Adsorbed layer on the honeycomb lattice, with V₁, V₃, V₄ and V₅

The infinite honeycomb lattice consists of the integer points (x, y) with x − y not divisible by 3, with metric R² = x² + xy + y². Each site has an occupation n = 0 or 1, and H = Σ V nᵢnⱼ, counting each pair once, with couplings labelled by symmetry class. The particles model adatoms on the threefold hollows of a close-packed layer, ignoring any lower symmetry of the substrate.

class | R² | example | pairs per site
1 | 1 | (1,0) to (0,1) | 3/2
3 | 4 | (−1,0) to (1,0) | 3/2
4 | 7 | (−2,0) to (0,1) | 3
5 | 9 | (−2,0) to (1,0) | 3

Bound the least energy per site E₀ at each coverage θ from 0 to 1/2, for (V₁, V₃, V₄, V₅) = (10, −9, 3, 7) and (−20, 11, 10, 1).

With spatial averages θ = ⟨n⟩ and P = ⟨nᵢnⱼ⟩, the energy per site is E = (3/2)V₁P₁ + (3/2)V₃P₃ + 3V₄P₄ + 3V₅P₅. An inequality that holds in every state of a small cluster can be averaged over all the cluster's symmetry images. That makes it a linear constraint on these moments in any configuration, periodic or not. Below, a, b, c, … are the values on a cluster's sites, in order, and brackets give the classes of their pairs. Coexisting domains of two structures attain the chord between their points (θ, E). Kanamori's method proves a chord to be E₀ by writing E minus the chord as a sum of nonnegative terms.

For (10, −9, 3, 7), E = 15P₁ − (27/2)P₃ + 9P₄ + 21P₅. A search of periodic cells suggests these structures, with moments (θ, P₁, P₃, P₄, P₅):
I: the empty lattice; (0, 0, 0, 0, 0); E = 0
II: particles only at (0,1), (2,1), with periods (2,2), (−2,4) (8-site 2×2 cell); (1/4, 0, 1/4, 0, 0); E = −27/8
III: particles only where x + y ≡ 0 mod 2 (4-site cell); (1/2, 1/6, 1/2, 1/6, 1/6); E = 3/4

On the triangle a (−1,0), b (2,0), c (0,2) [bc in class 3; ac in 4; ab in 5], the integer N = a+b−c has ⟨N⟩ = θ and ⟨N²⟩ = 3θ − 2P₃ − 2P₄ + 2P₅, so N(N−1) ≥ 0 gives L₁ = θ − P₃ − P₄ + P₅ ≥ 0.
Chord I–II is exact, as E + (27/2)θ = (27/2)L₁ + 15P₁ + (45/2)P₄ + (15/2)P₅ ≥ 0.
On the 5-site cluster a (1,0), b (0,1), c (2,1), d (3,1), e (0,2), add these lines, whose means follow the arrows:
  2c − 2(a + b + d + e) → −6θ
  3(ab + be) → 6P₁
  −2bc → −2P₃
  2(ad + de) → 4P₄
  2bd → 2P₅
  2ae − (ac + ce) → 0, in a further class 2, with R² = 3
Over 2⁵ states the least sum is −2, so L₂ = 1 − 3θ + 3P₁ − P₃ + 2P₄ + P₅ ≥ 0.
On a (0,−1), b (−1,0), c (1,0), d (2,0), e (0,1), f (−1,3), add:
  c − (b + d + f) → −2θ
  ab + ce − cd → P₁
  −(ae + bc) → −2P₃
  ad → P₄
  2bd + bf + df → 4P₅
  ef − ac → 0, in class 2
Over 2⁶ states the least sum is −1, so L₃ = 1 − 2θ + P₁ − 2P₃ + P₄ + 4P₅ ≥ 0.
Chord II–III is exact, as E − ((33/2)θ − 15/2) = (9/4)L₁ + (15/4)L₂ + (15/4)L₃ ≥ 0.

So at chemical potential μ the ground state has θ = 1/4 for −27/2 < μ < 33/2. A linear program at fixed θ also bounds E₀, starting from the range that the one-site moment leaves each term alone (Fréchet's inequalities). The table gives its bound at the θ of II and III as larger clusters are admitted, and the worst gap there, relative to the 57/8 by which III beats a random arrangement with the same θ, which has E = 63/8.

θ | 1/4 | 1/2 | gap
each term alone (Fréchet) | −27/8 | −27/4 | 105%
plus L on ≤ 3 sites | −27/8 | −27/4 | 105%
plus L on ≤ 5 sites | −27/8 | −7/4 | 35%
plus L on ≤ 6 sites | −27/8 | 3/4 | 0

For (−20, 11, 10, 1), E = −30P₁ + (33/2)P₃ + 30P₄ + 3P₅. The candidates are:
I: θ = 0, E = 0
IV: particles only at (1,−1), (1,0), (2,0), (0,1), with periods (3,3), (−3,6) (18-site 3×3 cell); (2/9, 1/9, 0, 0, 0); E = −10/3
V: particles only at (0,−1), (1,−1), (−1,0), (1,0), (−1,1), (0,1), with periods (3,3), (−3,6) (18-site 3×3 cell); (1/3, 2/9, 1/9, 0, 0); E = −29/6
VI: particles only where 4x − y ≡ 1, 2, 5, 7, 10, 11 mod 21 (14-site √7×√7 cell); (3/7, 2/7, 1/7, 1/14, 1/7); E = −51/14
VII: particles only where x − y ≡ 1, 2, 8 mod 9 (6-site cell); (1/2, 1/3, 2/9, 1/9, 1/6); E = −5/2

On a (0,−1), b (1,0), c (2,0), d (0,1) [bc, bd in 1; ab, cd in 2; ad in 3; ac in 4], N = a−b+c+d has ⟨N⟩ = 2θ and ⟨N²⟩ = 4θ − 4P₁ + 2P₃ + 2P₄, so N(N−1) ≥ 0 gives L₄ = θ − 2P₁ + P₃ + P₄ ≥ 0.
Chord I–IV is exact, as E + 15θ = 15L₄ + (3/2)P₃ + 15P₄ + 3P₅ ≥ 0.
On a cluster of 13 sites, optimized weights (not listed), checked on all 2¹³ states, give L₅ = 3 − 8θ − 10P₁ + 18P₃ + 25P₄ + 15P₅ ≥ 0.
Chord IV–V is not proved: E − (−(27/2)θ − 9/26) = (375/26)L₄ + (3/26)L₅ + (165/13)P₄ + (33/26)P₅ ≥ 0 falls 1/78 short, at moments (3/13, 3/26, 0, 0, 0) for which no structure was found.
On the sites of L₂, add:
  2b + c → 3θ
  −cd − 2(ab + be) → −5P₁
  bc → P₃
  ad + de → 2P₄
  −bd → −P₅
  2ae − (ac + ce) → 0, in class 2
Over 2⁵ states the least sum is 0, so L₆ = 3θ − 5P₁ + P₃ + 2P₄ − P₅ ≥ 0.
On a (0,−1), b (−1,0), c (1,0), d (2,0), e (−1,1), f (0,1), g (0,2), add:
  2f + b + c − (a + d + e + g) → 0
  −(ab + be + cd + ef + fg) → −5P₁
  bc + dg − af → P₃
  2(ad + de) → 4P₄
  ag − bd → 0, in class 5
  2ae + eg − (ac + ce + df) → 0, in class 2
Over 2⁷ states the least sum is −1, so L₇ = 1 − 5P₁ + P₃ + 4P₄ ≥ 0.
On a (0,−1), b (1,−1), c (−2,0), d (−1,0), e (1,0), f (0,1), g (−2,2), k (0,2), add:
  d + f − (c + k) − 2(b + g) → −4θ
  −(ad + ef) − 2(cd + fk) → −6P₁
  2(cg + gk) + af + de → 6P₃
  2(bc + bk + cf + dk) → 8P₄
  2bg − (ak + ce) → 0, in class 5
  ac + ek − 2df → 0, in class 2
Over 2⁸ states the least sum is −2, so L₈ = 1 − 2θ − 3P₁ + 3P₃ + 4P₄ ≥ 0.
On a (2,−2), b (0,−1), c (1,−1), d (3,−1), e (−1,0), f (1,0), g (2,0), k (−1,1), l (0,1), m (2,1), o (−2,2), p (0,2), r (1,2), s (−1,3), add:
  6(f + l) − 2(c + g + k + p) − 4(b + e + m + r) − 6(a + d + o + s) → −36θ
  −4(be + fl + mr) − 5(ac + bc + cf + dg + ek + fg + gm + kl + ko + lp + pr + ps) → −72P₁
  6(ck + gp) + 4(ag + cd + ks + op) + 2(bl + ef + fr + lm) → 36P₃
  6(bg + cm + ep + kr) + 5(ae + al + bo + dl + dr + fo + fs + ms) + 4(cp + gk) → 72P₄
  2(am + bd + bp + cr + eg + es + km + or) − (ak + co + dp + gs) → 12P₅
  4(ab + dm + eo + rs) + 2(ad + os) + bk + ce + gr + mp − (bf + el + fm + lr) − 2(af + df + lo + ls) − 3(cl + fk + fp + gl) → 0, in class 2
  2(ap + cs + dk + go) − 4(bm + er) → 0, in a further class 6, with R² = 12
  4(br + em) − 2(ar + bs + de + mo) → 0, in a further class 7, with R² = 13
Over 2¹⁴ states the least sum is −24, so L₉ = 2 − 3θ − 6P₁ + 3P₃ + 6P₄ + P₅ ≥ 0.
Chord V–VI is exact, as E − ((25/2)θ − 9) = (1/2)L₆ + (1/4)L₇ + (7/4)L₈ + (7/2)L₉ ≥ 0.
On a (1,−1), b (1,0), c (2,0), d (−1,1), e (0,2) [ab, bc in 1; ac, bd, be, de in 2; ad, ce in 3; ae, cd in 4], N = a−b+c+d+e has ⟨N⟩ = 3θ and ⟨N²⟩ = 5θ − 4P₁ + 4P₃ + 4P₄, so (N−1)(N−2) ≥ 0 gives L₁₀ = 1 − 2θ − 2P₁ + 2P₃ + 2P₄ ≥ 0.
On the sites of L₂, add:
  b + c − (a + d + e) → −θ
  −(ab + be + cd) → −3P₁
  bc → P₃
  2(ad + de) → 4P₄
  −bd → −P₅
  2ae − (ac + ce) → 0, in class 2
Over 2⁵ states the least sum is −1, so L₁₁ = 1 − θ − 3P₁ + P₃ + 4P₄ − P₅ ≥ 0.
Chord VI–VII is exact, as E − (16θ − 21/2) = (1/2)L₇ + (7/2)L₉ + (5/2)L₁₀ + (1/2)L₁₁ ≥ 0.
So θ = 3/7 for 25/2 < μ < 16. This leaves out the structures next to an unproved chord. At θ = 1/2 the linear program's bound, with Fréchet's inequalities always kept, drops from −5/2 to −111/44 without L₇, −69/22 without L₉, −159/58 without L₁₀ and −21/8 without L₁₁. No other single L matters there.

The searches whose results were kept took 2 s.